Lattice gas on the star lattice, with V₁, V₂, V₃ and W

The infinite star lattice has sites (0,−5), (−5,0), (5,0), (3,1), (1,3), (0,5), repeated with periods (4,4) and (−4,8), with metric R² = x² + xy + y². Each site has an occupation n = 0 or 1, and H = Σ V nᵢnⱼ + Σ W nᵢnⱼnₖ, counting each pair once, with couplings labelled by symmetry class. W acts on every image of the triangle (5,0), (3,1), (1,3) (2 per site).

class | R² | example | pairs per site
1 | 3 | (5,0) to (3,1) | 1
2 | 4 | (3,1) to (1,3) | 1/2
3 | 13 | (5,0) to (1,3) | 2

Bound the least energy per site E₀ at each density θ from 0 to 1, for (V₁, V₂, V₃, W) = (20, 11, −5, 3), (10, 9, 2, −1), (4, 3, 1, 1), (5, 5, 1, −1) and (5, −1, 1, 2).

With spatial averages θ = ⟨n⟩, P = ⟨nᵢnⱼ⟩ and T = ⟨nᵢnⱼnₖ⟩, the energy per site is E = V₁P₁ + (1/2)V₂P₂ + 2V₃P₃ + 2WT. An inequality that holds in every state of a small cluster can be averaged over all the cluster's symmetry images. That makes it a linear constraint on these moments in any configuration, periodic or not. Below, a, b, c, … are the values on a cluster's sites, in order, and brackets give the classes of their pairs. Coexisting domains of two structures attain the chord between their points (θ, E). Kanamori's method proves a chord to be E₀ by writing E minus the chord as a sum of nonnegative terms.

For (20, 11, −5, 3), E = 20P₁ + (11/2)P₂ − 10P₃ + 6T. A search of periodic cells suggests these structures, with moments (θ, P₁, P₂, P₃, T):
I: the empty lattice; (0, 0, 0, 0, 0); E = 0
II: particles only where x + y ≡ 1 mod 4 (6-site cell); (1/3, 0, 0, 1/6, 0); E = −5/3
III: particles only where 2x + y ≡ 4, 5 mod 6 (6-site cell); (1/2, 1/6, 0, 1/3, 0); E = 0
IV: vacancies only where y ≡ 3 mod 4 (6-site cell); (2/3, 1/3, 1/3, 1/2, 1/6); E = 9/2
V: the full lattice; (1, 1, 1, 1, 1); E = 43/2

On the triangle a (4,−1), b (5,0), c (1,3) [ab in class 1; ac, bc in 3], the integer N = a+b−c has ⟨N⟩ = θ and ⟨N²⟩ = 3θ + 2P₁ − 4P₃, so N(N−1) ≥ 0 gives L₁ = θ + P₁ − 2P₃ ≥ 0.
Chord I–II is exact, as E + 5θ = 5L₁ + 15P₁ + (11/2)P₂ + 6T ≥ 0.
On the equilateral triangle a (4,−1), b (5,0), c (3,1) [all pairs in class 1], (a+b+c−1)(a+b+c−2) ≥ 0 gives L₂ = 1 − 3θ + 3P₁ ≥ 0.
Chord II–III is exact, as E − (10θ − 5) = 5L₁ + 5L₂ + (11/2)P₂ + 6T ≥ 0.
On (3,1), (1,3) [in class 2], L₃ = ⟨(1−a)(1−b)⟩ = 1 − 2θ + P₂ ≥ 0.
On (5,0), (3,1), (1,3) [ab in 1; ac in 3; abc in T], L₄ = ⟨a(1−b)(1−c)⟩ = θ − P₁ − P₃ + T ≥ 0.
Chord III–IV is exact, as E − (27θ − 27/2) = 2L₁ + 8L₂ + (11/2)L₃ + 6L₄ ≥ 0.
On (5,0), (3,1) [in class 1], L₅ = ⟨(1−a)(1−b)⟩ = 1 − 2θ + P₁ ≥ 0.
Chord IV–V is exact, as E − (51θ − 59/2) = 2L₁ + (11/2)L₃ + 6L₄ + 24L₅ ≥ 0.

So at chemical potential μ the ground state has θ = 1/3 for −5 < μ < 10, θ = 1/2 for 10 < μ < 27 and θ = 2/3 for 27 < μ < 51. A linear program at fixed θ also bounds E₀, starting from the range that the one-site moment leaves each term alone (Fréchet's inequalities). The table gives its bound at the θ of II, III and IV as larger clusters are admitted, and the worst gap there, relative to the 37/8 by which III beats a random arrangement with the same θ, which has E = 37/8.

θ | 1/3 | 1/2 | 2/3 | gap
each term alone (Fréchet) | −10/3 | −5 | 11/6 | 108%
plus L on ≤ 3 sites | −5/3 | 0 | 9/2 | 0

For (10, 9, 2, −1), E = 10P₁ + (9/2)P₂ + 4P₃ − 2T. The candidates are:
I: θ = 0, E = 0
VI: particles only at (−1,−3), (4,−3), (7,0), (−4,3), (1,3), (1,8), with periods (8,8), (−8,16) (24-site cell); (1/4, 0, 0, 0, 0); E = 0
II: θ = 1/3, E = 2/3
VII: particles only at (3,−4), (4,−3), (−3,−1), (5,0), (−4,3), (1,3), (−3,4), (0,7), with periods (12,0), (0,12) (18-site cell); (4/9, 1/9, 0, 2/9, 0); E = 2
III: θ = 1/2, E = 3
VIII: vacancies only at (3,−4), (−1,−3), (4,−3), (7,0), (3,1), (−4,3), (−3,4), (0,5), with periods (12,0), (0,12) (18-site cell); (5/9, 2/9, 1/9, 1/3, 0); E = 73/18
IV: θ = 2/3, E = 13/2
IX: vacancies only at (−1,−3), (4,−3), (7,0), (−4,3), (1,3), (1,8), with periods (8,8), (−8,16) (24-site cell); (3/4, 1/2, 1/2, 1/2, 1/4); E = 35/4
V: θ = 1, E = 33/2

On (5,0), (3,1), (1,3) [bc in class 2; abc in T], L₆ = ⟨bc(1−a)⟩ = P₂ − T ≥ 0.
Chord I–VI is exact, as E = 2L₆ + 10P₁ + (5/2)P₂ + 4P₃ ≥ 0.
On a (4,−1), b (5,0), c (3,1), d (1,3) [ab, ac, bc in 1; cd in 2; ad, bd in 3], N = a+b+c+d has ⟨N⟩ = 4θ and ⟨N²⟩ = 4θ + 6P₁ + 2P₂ + 4P₃, so (N−1)(N−2) ≥ 0 gives L₇ = 1 − 4θ + 3P₁ + P₂ + 2P₃ ≥ 0.
Chord VI–II is exact, as E − (8θ − 2) = 2L₆ + 2L₇ + 4P₁ + (1/2)P₂ ≥ 0.
Chord II–VII is exact, as E − (12θ − 10/3) = (4/3)L₂ + 2L₆ + 2L₇ + (1/2)P₂ ≥ 0.
On (5,0), (3,1), (1,3) [ab in 1; bc in 2; ac in 3; abc in T], L₈ = ⟨(1−a)(1−b)(1−c)⟩ = 1 − 3θ + P₁ + P₂ + P₃ − T ≥ 0.
Chord VII–III is exact, as E − (18θ − 6) = 2L₂ + 4L₈ + (1/2)P₂ + 2T ≥ 0.
Chord III–VIII is exact, as E − (19θ − 13/2) = 2L₂ + (1/2)L₃ + 4L₈ + 2T ≥ 0.
On the sites of L₇, N = a+b+c+d has ⟨N⟩ = 4θ and ⟨N²⟩ = 4θ + 6P₁ + 2P₂ + 4P₃, so (N−2)(N−3) ≥ 0 gives L₉ = 3 − 8θ + 3P₁ + P₂ + 2P₃ ≥ 0.
Chord VIII–IV is exact, as E − (22θ − 49/6) = (5/3)L₂ + (3/2)L₃ + 2L₈ + L₉ ≥ 0.
Chord IV–IX is exact, as E − (27θ − 23/2) = (3/2)L₃ + 5L₅ + 2L₈ + L₉ ≥ 0.
On (5,0), (1,3) [in class 3], L₁₀ = ⟨(1−a)(1−b)⟩ = 1 − 2θ + P₃ ≥ 0.
Chord IX–V is exact, as E − (31θ − 29/2) = (5/2)L₃ + 8L₅ + 2L₈ + 2L₁₀ ≥ 0.
So θ = 1/4 for 0 < μ < 8, θ = 1/3 for 8 < μ < 12, θ = 4/9 for 12 < μ < 18, θ = 1/2 for 18 < μ < 19, θ = 5/9 for 19 < μ < 22, θ = 2/3 for 22 < μ < 27 and θ = 3/4 for 27 < μ < 31. At θ = 4/9 the linear program's bound, with Fréchet's inequalities always kept, drops from 2 to 101/54 without L₂. No other single L matters there.

For (4, 3, 1, 1), E = 4P₁ + (3/2)P₂ + 2P₃ + 2T. The candidates are:
I: θ = 0, E = 0
VI: θ = 1/4, E = 0
II: θ = 1/3, E = 1/3
VII: θ = 4/9, E = 8/9
X: particles only where x + y ≡ 0, 3, 5 mod 8 (12-site cell); (1/2, 1/6, 1/6, 1/6, 0); E = 5/4
VIII: θ = 5/9, E = 31/18
IX: θ = 3/4, E = 17/4
V: θ = 1, E = 19/2

Chord I–VI is exact, as E = 4P₁ + (3/2)P₂ + 2P₃ + 2T ≥ 0.
Chord VI–II is exact, as E − (4θ − 1) = L₇ + P₁ + (1/2)P₂ + 2T ≥ 0.
Chord II–VII is exact, as E − (5θ − 4/3) = (1/3)L₂ + L₇ + (1/2)P₂ + 2T ≥ 0.
Chord VII–X is exact, as E − ((13/2)θ − 2) = (1/2)L₂ + (1/2)L₇ + L₈ + 3T ≥ 0.
Chord X–VIII is exact, as E − ((17/2)θ − 3) = (1/2)L₂ + L₈ + (1/2)L₉ + 3T ≥ 0.
On a (4,−1), b (5,0), c (3,1), d (1,3) [ab in 1; cd in 2; acd, bcd in T], L₁₁ = ⟨abcd + (1−a)(1−b)(1−d) + d(1−a)(1−b)(1−c)⟩ = 1 − 2θ + P₁ − P₂ + 2T ≥ 0.
Chord VIII–IX is exact, as E − (13θ − 11/2) = (3/2)L₃ + L₉ + L₁₁ ≥ 0.
Chord IX–V is exact, as E − (21θ − 23/2) = (3/2)L₃ + 2L₄ + 6L₅ + 4L₁₀ ≥ 0.
So θ = 1/4 for 0 < μ < 4, θ = 1/3 for 4 < μ < 5, θ = 4/9 for 5 < μ < 13/2, θ = 1/2 for 13/2 < μ < 17/2, θ = 5/9 for 17/2 < μ < 13 and θ = 3/4 for 13 < μ < 21.

For (5, 5, 1, −1), E = 5P₁ + (5/2)P₂ + 2P₃ − 2T. The candidates are:
I: θ = 0, E = 0
VI: θ = 1/4, E = 0
II: θ = 1/3, E = 1/3
VII: θ = 4/9, E = 1
III: θ = 1/2, E = 3/2
IV: θ = 2/3, E = 19/6
V: θ = 1, E = 15/2

Chord I–VI is exact, as E = 2L₆ + 5P₁ + (1/2)P₂ + 2P₃ ≥ 0.
On (5,0), (3,1), (1,3) [ab in class 1; abc in T], L₁₂ = ⟨ab(1−c)⟩ = P₁ − T ≥ 0.
Chord VI–II is exact, as E − (4θ − 1) = (3/2)L₆ + L₇ + (1/2)L₁₂ + (3/2)P₁ ≥ 0.
On a (4,−1), b (5,0), c (3,1), d (1,3) [ab, ac, bc in 1; cd in 2; acd, bcd in T], L₁₃ = ⟨abc(1−d) + d(1−a)(1−b) + (1−a)(1−b)(1−c)(1−d)⟩ = 1 − 3θ + 3P₁ + P₂ − 2T ≥ 0.
Chord II–VII is exact, as E − (6θ − 5/3) = (1/6)L₂ + L₆ + L₇ + (1/2)L₁₃ ≥ 0.
Chord VII–III is exact, as E − (9θ − 3) = L₂ + 2L₈ + (1/2)P₂ ≥ 0.
Chord III–IV is exact, as E − (10θ − 7/2) = L₂ + (1/2)L₃ + 2L₈ ≥ 0.
Chord IV–V is exact, as E − (13θ − 11/2) = (1/2)L₃ + 3L₅ + 2L₈ ≥ 0.
So θ = 1/4 for 0 < μ < 4, θ = 1/3 for 4 < μ < 6, θ = 4/9 for 6 < μ < 9, θ = 1/2 for 9 < μ < 10 and θ = 2/3 for 10 < μ < 13.

For (5, −1, 1, 2), E = 5P₁ − (1/2)P₂ + 2P₃ + 4T. The candidates are:
I: θ = 0, E = 0
XI: particles only where x + y ≡ 0 mod 2 (6-site cell); (1/3, 0, 1/3, 0, 0); E = −1/6
X: θ = 1/2, E = 13/12
VIII: θ = 5/9, E = 31/18
IX: θ = 3/4, E = 17/4
V: θ = 1, E = 21/2

On (5,0), (3,1), (1,3) [ab in 1; bc in 2; abc in T], L₁₄ = ⟨b(1−a)(1−c)⟩ = θ − P₁ − P₂ + T ≥ 0.
Chord I–XI is exact, as E + (1/2)θ = (1/2)L₁₄ + (11/2)P₁ + 2P₃ + (7/2)T ≥ 0.
Chord XI–X is exact, as E − ((15/2)θ − 8/3) = (1/6)L₂ + L₇ + (3/2)L₁₁ + T ≥ 0.
Chord X–VIII is exact, as E − ((23/2)θ − 14/3) = (1/6)L₂ + 2L₈ + (5/2)L₁₁ + T ≥ 0.
Chord VIII–IX is exact, as E − (13θ − 11/2) = (1/2)L₃ + 2L₈ + 3L₁₁ ≥ 0.
Chord IX–V is exact, as E − (25θ − 29/2) = (7/2)L₄ + 9L₅ + (11/2)L₁₀ + (1/2)L₁₄ ≥ 0.
So θ = 1/3 for −1/2 < μ < 15/2, θ = 1/2 for 15/2 < μ < 23/2, θ = 5/9 for 23/2 < μ < 13 and θ = 3/4 for 13 < μ < 25.

The searches whose results were kept took 0.5 s.